Building Bazley's bound for ¹A₁, ³B₂ and ³A₁ in two electrons on three charges 2/3 (isosceles triangle with apex angle 90°, R = 2 bohr)

Two electrons move in the continuum around fixed point charges: X(1) and X(3) are each a distance R from X(2), at an angle of 90°, where R = 2. In atomic units Ĥ = h₁ + h₂ + 1/r₁₂, with h = −∇²/2 − (2/3)/r_X(1) − (2/3)/r_X(2) − (2/3)/r_X(3). Energies omit the Coulomb energy among the centres, 2·(4/9)/2 + (4/9)/2.828 ≈ 0.602. The point group is C2v, with X(1) at (0, 1.41, −0.47), X(2) at (0, 0, 0.94) and X(3) at (0, −1.41, −0.47). In each of the sectors ¹A₁ (totally symmetric), ³B₂ (transforming like y) and ³A₁, the levels are E₀ ≤ E₁ ≤ …, with each multiplet counted once. Which configurations carry the lower bound on E₀?

Bounds are rounded outwards (lower ones down, upper ones up). Gaps and percentages come from the printed numbers.

The states of h below −0.094 are counted by the eigenvalues above 1 of its Birman–Schwinger kernel. Expanding that in 1518 Sturmians, with a bound on the rest, shows that eigenvalue number 31 is at most 0.949, so there are only 30: 13×a₁ + 7×b₂ + 7×b₁ + 3×a₂. Gaussian orbitals |i⟩ approximate those, and 4×a₁ + 2×b₂ + a₂ + 2×b₁ more, marked °, allow for correlation. Bounds on their residuals prove h ≥ Σ eᵢ|i⟩⟨i| − 0.094(1 − P), where P projects on all 39. These are the main ones used below, with their radius about the centre of charge, their mean inverse distance from each kind of centre (which shows where they sit) and their e:

orbital | √⟨r²⟩ | ⟨1/r_X(1)⟩ | ⟨1/r_X(2)⟩ | e
1a₁ | 1.82 | 0.60 | 0.75 | −0.9096
1b₂ | 2.68 | 0.58 | 0.42 | −0.5523
2a₁ | 2.99 | 0.40 | 0.52 | −0.4642
3a₁ | 4.9 | 0.26 | 0.30 | −0.3273
4a₁ | 5.2 | 0.26 | 0.25 | −0.2408
2b₂ | 5.8 | 0.24 | 0.23 | −0.2351
5a₁ | 6.0 | 0.20 | 0.21 | −0.2124
6a₁ | 7.0 | 0.19 | 0.21 | −0.2077
7a₁ | 9.6 | 0.14 | 0.16 | −0.1663
13a₁ | 16 | 0.09 | 0.10 | −0.1004
9b₂° | 5.5 | 0.54 | 0.41 | −0.0182
17a₁° | 6.5 | 0.37 | 0.58 | 0.0121

Without repulsion a configuration has its bare energy, the sum of its e. A state with an electron outside P is only known to lie above −0.9096 − 0.094 = −1.0036, a ceiling on every bound from these orbitals. Bazley's projection restores part of the repulsion: by Cauchy–Schwarz, 1/r₁₂ is at least the operator that is (Q r₁₂ Q)⁻¹ on a set Q of configurations and 0 elsewhere, so that replacement lowers every level. A bound is set either by an eigenvalue of the matrix inside Q or by something left outside. Q starts from the lowest configuration. Each later step adds the lowest one outside if that holds the bound down, and otherwise the one that gains most at that step. The first few give a certificate: with their bare energies D on a diagonal and a rounded matrix M ≥ Q r₁₂ Q, completing squares in D + M⁻¹ − x leaves as many negative ones as there are eigenvalues below x. That is done with the exact M⁻¹ and shown rounded, without terms under 0.0005, and rounding M and x can leave it a little below the table's row for the same configurations. The conclusions use each table's last row, and not these short certificates.

¹A₁ has 17·18/2 (a₁⊗a₁) + 9·10/2 (b₂⊗b₂) + 9·10/2 (b₁⊗b₁) + 4·5/2 (a₂⊗a₂) = 253 configurations. From above, 256 correlated Gaussians give −1.3441, which leaves 0.4751 to recover from bare (1a₁)².

added to Q | its bare energy | bound set by | E₀ ≥ | recovered
(1a₁)² | −0.9096 − 0.9096 = −1.8192 | Q's matrix | −1.3914 | 90.0%
1a₁ 3a₁ | −0.9096 − 0.3273 = −1.2369 | Q's matrix | −1.3854 | 91.3%
(1b₂)² | −0.5523 − 0.5523 = −1.1046 | Q's matrix | −1.3806 | 92.3%
1a₁ 17a₁° | −0.9096 + 0.0121 = −0.8975 | Q's matrix | −1.3769 | 93.1%
(2a₁)² | −0.4642 − 0.4642 = −0.9284 | Q's matrix | −1.3739 | 93.7%
1a₁ 7a₁ | −0.9096 − 0.1663 = −1.0759 | 1a₁ 2a₁ | −1.3738 | 93.7%
1a₁ 2a₁ | −0.9096 − 0.4642 = −1.3738 | Q's matrix | −1.3718 | 94.2%
all 253 |  | Q's matrix | −1.3563 | 97.4%

For the first three, with x = −1.384:

rows of M | rows of M⁻¹, to four decimals | diagonal of D + M⁻¹ − x
2.35  −0.61  −0.45 | 0.4495  0.0529  0.0533 | 0.0143
−0.61  4.79  0.39 | 0.0529  0.2170  −0.0178 | 0.3641
−0.45  0.39  3.41 | 0.0533  −0.0178  0.3023 | 0.5817

The quadratic form is about 0.582(v₃ + 0.092v₁ − 0.031v₂)² + 0.364(v₂ + 0.150v₁)² + 0.0012v₁². Outside Q nothing is below 1a₁ 2a₁ at −1.3738, so E₀ ≥ −1.384, against the table's −1.3806.

³B₂ has 17·9 (a₁⊗b₂) + 9·4 (b₁⊗a₂) = 189 configurations. From above, 256 correlated Gaussians give −1.1496, which leaves 0.3123 to recover from bare 1a₁ 1b₂.

added to Q | its bare energy | bound set by | E₀ ≥ | recovered
1a₁ 1b₂ | −0.9096 − 0.5523 = −1.4619 | Q's matrix | −1.1699 | 93.5%
1b₂ 3a₁ | −0.5523 − 0.3273 = −0.8796 | Q's matrix | −1.1660 | 94.7%
1a₁ 9b₂° | −0.9096 − 0.0182 = −0.9278 | Q's matrix | −1.1648 | 95.1%
1b₂ 17a₁° | −0.5523 + 0.0121 = −0.5402 | Q's matrix | −1.1637 | 95.5%
1b₂ 7a₁ | −0.5523 − 0.1663 = −0.7186 | Q's matrix | −1.1627 | 95.8%
1b₂ 4a₁ | −0.5523 − 0.2408 = −0.7931 | Q's matrix | −1.1618 | 96.1%
1b₂ 13a₁ | −0.5523 − 0.1004 = −0.6527 | Q's matrix | −1.1611 | 96.3%
all 189 |  | Q's matrix | −1.1535 | 98.8%

For the first three, with x = −1.167:

rows of M | rows of M⁻¹, to four decimals | diagonal of D + M⁻¹ − x
3.44  −0.63  −0.36 | 0.2994  0.0342  0.0230 | 0.0045
−0.63  5.44  0.11 | 0.0342  0.1878  −0.0018 | 0.4752
−0.36  0.11  4.53 | 0.0230  −0.0018  0.2226 | 0.4618

The quadratic form is about 0.475(v₂ + 0.072v₁ − 0.004v₃)² + 0.462(v₃ + 0.050v₁)² + 0.0008v₁². Outside Q nothing is below 1a₁ 2b₂ at −1.1447, so E₀ ≥ −1.167, against the table's −1.1648.

³A₁ has 17·16/2 (a₁⊗a₁) + 9·8/2 (b₂⊗b₂) + 9·8/2 (b₁⊗b₁) + 4·3/2 (a₂⊗a₂) = 214 configurations. From above, 256 correlated Gaussians give −1.0775, which leaves 0.2963 to recover from bare 1a₁ 2a₁.

added to Q | its bare energy | bound set by | E₀ ≥ | recovered
1a₁ 2a₁ | −0.9096 − 0.4642 = −1.3738 | 1a₁ 3a₁ | −1.2369 | 46.2%
1a₁ 3a₁ | −0.9096 − 0.3273 = −1.2369 | 1a₁ 4a₁ | −1.1504 | 75.4%
1a₁ 4a₁ | −0.9096 − 0.2408 = −1.1504 | 1a₁ 5a₁ | −1.1220 | 85.0%
1a₁ 5a₁ | −0.9096 − 0.2124 = −1.1220 | 1a₁ 6a₁ | −1.1173 | 86.6%
1a₁ 6a₁ | −0.9096 − 0.2077 = −1.1173 | Q's matrix | −1.0931 | 94.7%
2a₁ 3a₁ | −0.4642 − 0.3273 = −0.7915 | Q's matrix | −1.0901 | 95.7%
2a₁ 17a₁° | −0.4642 + 0.0121 = −0.4521 | Q's matrix | −1.0893 | 96.0%
2a₁ 7a₁ | −0.4642 − 0.1663 = −0.6305 | Q's matrix | −1.0887 | 96.2%
all 214 |  | Q's matrix | −1.0806 | 99.0%

For the first five, with x = −1.095:

rows of M | rows of M⁻¹, to four decimals | diagonal of D + M⁻¹ − x
3.55  −0.05  −0.27  −0.24  −0.66 | 0.2884  0.0022  0.0131  0.0101  0.0270 | 0.0096
−0.05  4.90  0.12  0.00  0.07 | 0.0022  0.2042  −0.0045  0.0003  −0.0017 | 0.0623
−0.27  0.12  5.19  0.12  0.31 | 0.0131  −0.0045  0.1940  −0.0030  −0.0074 | 0.1386
−0.24  0.00  0.12  5.90  0.29 | 0.0101  0.0003  −0.0030  0.1703  −0.0062 | 0.1433
−0.66  0.07  0.31  0.29  6.78 | 0.0270  −0.0017  −0.0074  −0.0062  0.1507 | 0.1284

The quadratic form is about 0.143(v₄ + 0.071v₁ + 0.002v₂ − 0.021v₃ − 0.043v₅)² + 0.139(v₃ + 0.096v₁ − 0.033v₂ − 0.054v₅)² + 0.128(v₅ + 0.221v₁ − 0.015v₂)² + 0.0622(v₂ + 0.049v₁)² + 0.0013v₁². Outside Q nothing is below 1a₁ 7a₁ at −1.0759, so E₀ ≥ −1.095, against the table's −1.0931.

Taking out of the full Q every configuration with an orbital of one symmetry lowers the bounds by:

orbitals | ¹A₁ | ³B₂ | ³A₁
a₁ | 0.4629 (to bare (1a₁)²) | 0.3084 (to bare 1a₁ 1b₂) | 0.2932 (to bare 1a₁ 2a₁)
b₂ | 0.0082 | 0.3084 (to bare 1a₁ 1b₂) | 0.0021
b₁ | 0.0047 | 0.0011 | 0.0012
a₂ | 0.0003 | 0.0011 | under 0.0001

The full bounds took 14 s. In the vector that attains each (uncertified), the slack comes from the projected repulsion and from replacing h by e. Those two parts reach from the unrounded bound up to that vector's own true energy, and so need not add up to the gap to the Gaussians' upper bound. That gap is also given relative to the ionization energy (the ion's ground energy, from a separate trial function, less this level's upper bound: −0.909 + 1.344 = 0.435 for ¹A₁, −0.909 + 1.149 = 0.240 for ³B₂, −0.909 + 1.077 = 0.168 for ³A₁).

sector | leading weights | true − projected repulsion | ⟨h₁ + h₂⟩ − bare | gap
¹A₁ | (1a₁)² 0.920, 1a₁ 3a₁ 0.042, (1b₂)² 0.014 | 0.4213 − 0.4082 = 0.0131 | 0.0026 | 0.0122 (2.8%)
³B₂ | 1a₁ 1b₂ 0.947, 1a₁ 3b₂ 0.019, 1a₁ 2b₂ 0.012 | 0.2873 − 0.2850 = 0.0023 | 0.0025 | 0.0039 (1.6%)
³A₁ | 1a₁ 2a₁ 0.884, 1a₁ 6a₁ 0.069, 1a₁ 4a₁ 0.015 | 0.2609 − 0.2589 = 0.0020 | 0.0020 | 0.0031 (1.8%)